The saturation field of the Hubbard model on the zigzag ladder

Spin-½ electrons move on an infinite one-dimensional lattice. The bonds are of two types:
  α (first neighbours): j–(j+1), with t = 1
  β (second neighbours): j–(j+2), with t = 0.8
Each site has four bonds.

  H = −Σ_bonds t T_ij + Σ_sites U d_i,

with T_ij = Σ_σ (c†_iσ c_jσ + h.c.), n_i = n_i↑ + n_i↓ and d_i = n_i↑ n_i↓. Here U = 4. There is n = 1 electron per site. A field adds −ω times the total Sᶻ. What is the least ω = ω_c at which the state with all spins up is a ground state?

Bounds are rounded outwards (lower ones down, upper ones up), and Lanczos's values of Δ up; a tiny safety margin can shift even round values. Percentages come from the printed bounds.

A lower bound on ω_c. The polarized state cannot hop, and is an eigenstate of H with energy 0 per site. If one flipped spin changes H by Δ, a dilute gas of them wins for ω < −Δ. Apply S⁻_i, summed over the cells R with phase exp(ikR) at k = π. Lanczos's recursion from this state has the diagonal elements 0, 4, 4, 4, 4 and squared couplings 8, 4, 4, 4. Two vectors give Δ = 2 − √(4 + 8) ≤ −1.4641, and further ones −1.6272, −1.6519 and −1.6560.
A larger basis has every configuration, up to translation, that H reaches in a few steps from a flip within one site. With 49 of them, the lowest Δ is about 0.000 at k = 0, −0.458 at π/6, −1.474 at π/3, −2.263 at π/2, −2.412 at 7π/12, −2.386 at 2π/3, −1.971 at 5π/6 and −1.657 at π. At k = 7π/12, the best of 13 values scanned, the proved bounds are:
steps | configurations | ω_c is at least
1 | 5 | 1.9848
2 | 9 | 2.3256
3 | 13 | 2.3927
4 | 17 | 2.4077
6 | 25 | 2.4121
9 | 37 | 2.4124
Going on to 49 configurations adds nothing at this precision.
The flip can also fall apart. A hole at k = 7π/12 changes H by at most −1.9032, and a distant down electron at k = 0 by at most 0.4000, so ω_c ≥ 1.5032, which is no better.

An upper bound. Spread the terms of one cell of H − ωSᶻ − μ Σ n_i over equivalent places in a cluster operator h, or in several (I, II, …). The whole is then a positive sum of symmetric copies of these, so if all spins up is lowest in each, it is an exact ground state. The table has the least ω for which this was proved, with each type of term's total shared equally and with the shares optimized. In equal sharing, each of several clusters counts once for every symmetric copy that it has per cell.
row | sites | bonds | equal weights | optimized | excess over 2.4124 | seconds
(a) | 0 1; 0 2 | 1α; 1β | 6.247 | 5.473 | 127% | <0.1
(b) | 0 1 2 | 2α 1β | 3.992 | 3.366 | 40% | <0.1
(c) | 0 1 2 3 | 3α 2β | 3.485 | 3.091 | 28% | <0.1
(d) | 0 1 2 3 4 | 4α 3β | 3.248 | 2.876 | 19% | 0.1
(e) | 0 1 2 3 4 5 | 5α 4β | 3.273 | 2.746 | 14% | 0.6
(f) | 0 1 2 3 4 5 6 | 6α 5β | 3.168 | 2.655 | 10% | 2

Row (a), with sites numbered from 1 as listed, has bonds α 12 in I and β 12 in II. At ω = 5.48 and μ = 0.927, take
  h on I = −T_12 + 2.222(d_1 + d_2)/2 − 0.508(n_1 + n_2)/2 − 3.044(Sᶻ_1 + Sᶻ_2)/2.
  h on II = −0.8 T_12 + 1.778(d_1 + d_2)/2 − 0.419(n_1 + n_2)/2 − 2.436(Sᶻ_1 + Sᶻ_2)/2.
All spins up has −2.03 and −1.637. With Sᶻ lower by ½, 1, 3/2, … the lowest levels exceed that by about 0.02, 0.002, 1.54, 3.04 on I; 0.02, 0.002, 1.24, 2.44 on II. So ω_c ≤ 5.48. The table's 5.473 has a separate certificate, not shown, with less rounded coefficients.

Row (b) has bonds α 12 23, β 13. At ω = 3.37 and μ = 1.871, take
  h = −(T_12 + T_23)/2 − 0.8 T_13 + 3.616(d_1 + d_3)/2 + 0.384 d_2 − 1.779(n_1 + n_3)/2 − 0.092 n_2 − 2.55(Sᶻ_1 + Sᶻ_3)/2 − 0.82 Sᶻ_2.
All spins up has −3.556. The levels exceed that by about 0.02, 0.001, 0.13, 0.89, 2.32, 3.37. So ω_c ≤ 3.37. The table's 3.366 has a separate certificate.

Row (d) has bonds α 12 23 34 45, β 13 24 35. At ω = 2.88 and μ = 1.699, take
  h = −0.319(T_12 + T_45)/2 − 0.681(T_23 + T_34)/2 − 0.536(T_13 + T_35)/2 − 0.264 T_24 + 0.626(d_1 + d_5)/2 + 1.639(d_2 + d_4)/2 + 1.735 d_3 − 0.369(n_1 + n_5)/2 − 0.634(n_2 + n_4)/2 − 0.696 n_3 − 0.73(Sᶻ_1 + Sᶻ_5)/2 − 1.191(Sᶻ_2 + Sᶻ_4)/2 − 0.959 Sᶻ_3.
All spins up has −3.139. The levels exceed that by about 0.007, 0.0005, 0.08, 0.18, 0.45, 0.67, 0.94, 1.36, 2.33, 2.88. So ω_c ≤ 2.88. The table's 2.876 has a separate certificate.

Row (e) has bonds α 12 23 34 45 56, β 13 24 35 46. At ω = 2.75 and μ = 1.558, take
  h = −0.177(T_12 + T_56)/2 − 0.497(T_23 + T_45)/2 − 0.326 T_34 − 0.298(T_13 + T_46)/2 − 0.502(T_24 + T_35)/2 + 0.248(d_1 + d_6)/2 + 1.218(d_2 + d_5)/2 + 2.534(d_3 + d_4)/2 − 0.167(n_1 + n_6)/2 − 0.457(n_2 + n_5)/2 − 0.934(n_3 + n_4)/2 − 0.38(Sᶻ_1 + Sᶻ_6)/2 − 0.902(Sᶻ_2 + Sᶻ_5)/2 − 1.468(Sᶻ_3 + Sᶻ_4)/2.
All spins up has −2.933. The levels exceed that by about 0.005, 0.0006, 0.04, 0.08, 0.17, 0.28, 0.52, 0.70, 1.01, 1.48, 2.31, 2.75. So ω_c ≤ 2.75. The table's 2.746 has a separate certificate.

Row (f) is best, and equal weights reach only 3.168. Result: 2.4124 ≤ ω_c ≤ 2.655. So no larger complex can lie more than 0.2426 per flip below the best of the trial states. The upper bound comes from row (f), by a separate certificate that is not shown.